An electron and a repulsive charge in a spherical cavity: local-energy bounds

In effective atomic units, H = −½∇² + 1/r acts in the 3D continuum region r < 2, with ψ = 0 at r = 2. Bound E, the lowest level with ℓ = 2, from both sides. Levels are counted within that sector.

Bounds, including intermediate ones, are rounded outwards (lower ones down, upper ones up). Gaps and shortfalls come from the printed numbers.

Since 1/r ≥ 0.5, and the lowest level without it is at least 4.152, E ≥ 4.652.

Put r = 2x and write the radial function as r² f(x). On 0 < x < 1,
  Hf = [−x f″ − 6f′ + 4f]/(8x).
The boundary condition is f(1) = 0. If f > 0 inside, E lies between the extremes of the local energy e = Hf/f (Barta). For e to stay finite, f needs f′(0) = (2/3)f(0) (the cusp) and f″(1) = −6f′(1).

For f = a₀ + a₁x + a₂x² + a₃x³ that means 2a₀ − 3a₁ = 0, a₀ + a₁ + a₂ + a₃ = 0 and 3a₁ + 7a₂ + 12a₃ = 0, so f = 15 + 10x − 54x² + 29x³ = (1 − x)(15 + 25x − 29x²). Then e = (199 − 29x)/(30 + 50x − 58x²), which is least near x = 0.49 and greatest at x = 1, so 4.55 ≤ E ≤ 85/11.

Degree 5 allows:
  f = (1 − x)(3 + 5x − 3x² − 7x³ + 4x⁴) = 3 + 2x − 8x² − 4x³ + 11x⁴ − 4x⁵,
  f′ = 2 − 16x − 12x² + 44x³ − 20x⁴,
  f″ = −16 − 24x + 132x² − 80x³,
  8x·Hf = 120x + 64x² − 412x³ + 244x⁴ − 16x⁵,
  e = (30 + 46x − 57x² + 4x³)/(6 + 10x − 6x² − 14x³ + 8x⁴).
Expand both polynomials in x^j(1 − x)^(4 − j):
j | numerator | denominator | ratio
0 | 30 | 6 | 5.00
1 | 166 | 34 | 4.88
2 | 261 | 60 | 4.35
3 | 148 | 28 | 5.29
4 | 23 | 4 | 5.75
The denominators are positive, so f has no other zero and e is a weighted mean of the ratios. Rows 2 and 4 prove 4.35 ≤ E ≤ 5.75. Subdivision sharpens that to 4.73 ≤ E ≤ 5.75, with e least near x = 0.41.

Degree 7 does better:
  f = (1 − x)(15 + 25x − 15x² − 36x³ + 2x⁴ + 30x⁵ − 12x⁶) = 15 + 10x − 40x² − 21x³ + 38x⁴ + 28x⁵ − 42x⁶ + 12x⁷,
  f′ = 10 − 80x − 63x² + 152x³ + 140x⁴ − 252x⁵ + 84x⁶,
  f″ = −80 − 126x + 456x² + 560x³ − 1260x⁴ + 504x⁵,
  8x·Hf = 600x + 344x² − 1452x³ − 1248x⁴ + 2884x⁵ − 1176x⁶ + 48x⁷,
  e = (150 + 236x − 127x² − 439x³ + 282x⁴ − 12x⁵)/(30 + 50x − 30x² − 72x³ + 4x⁴ + 60x⁵ − 24x⁶).
Expand both polynomials in x^j(1 − x)^(6 − j):
j | numerator | denominator | ratio
0 | 150 | 30 | 5.000
1 | 1136 | 230 | 4.939
2 | 3303 | 670 | 4.930
3 | 4413 | 908 | 4.860
4 | 2813 | 558 | 5.041
5 | 807 | 162 | 4.981
6 | 90 | 18 | 5.000
Rows 3 and 4, rounded outwards, prove 4.860 ≤ E ≤ 5.042. Subdivision sharpens that to 4.927 ≤ E ≤ 5.001, with e least near x = 0.38.

The next level in the sector is Δ ≈ 6.39 higher. Polynomials fitted to flatten e about a numerical solution's energy, checked exactly, give:
degree | lower | upper | gap/Δ | seconds
5 | 4.84 | 5.09 | 0.039 | 0.007
7 | 4.955 | 4.969 | 0.0022 | 0.01
9 | 4.96159 | 4.96195 | 5.6e-5 | 0.01
11 | 4.9617691 | 4.9617751 | 9.4e-7 | 0.02

At E ≈ 4.9618 the eigenfunction's series begins 1 + 0.667x − 2.64x² − 1.54x³ + 2.74x⁴ + 1.44x⁵, and f/15 begins 1 + 0.667x − 2.67x² − 1.4x³ + 2.53x⁴ + 1.87x⁵. The printed f of degree 7 has ⟨r⟩ ≈ 1.315, against 1.313 for the eigenfunction (both uncertified). Its bounds are 0.012 Δ apart, while its mean energy is only 1.0e-5 Δ above E (from unrounded values). The comparison bound falls short of the best upper bound by 0.048 Δ (potential's minimum).

Local-energy bounds on the same level with ∂ψ/∂r = −σψ at r = 2:
σ | lower | upper
0 | 2.0131 | 2.0132
0.5 | 2.5080 | 2.5081
5 | 4.1539 | 4.1540
∞ (ψ = 0) | 4.9617 | 4.9618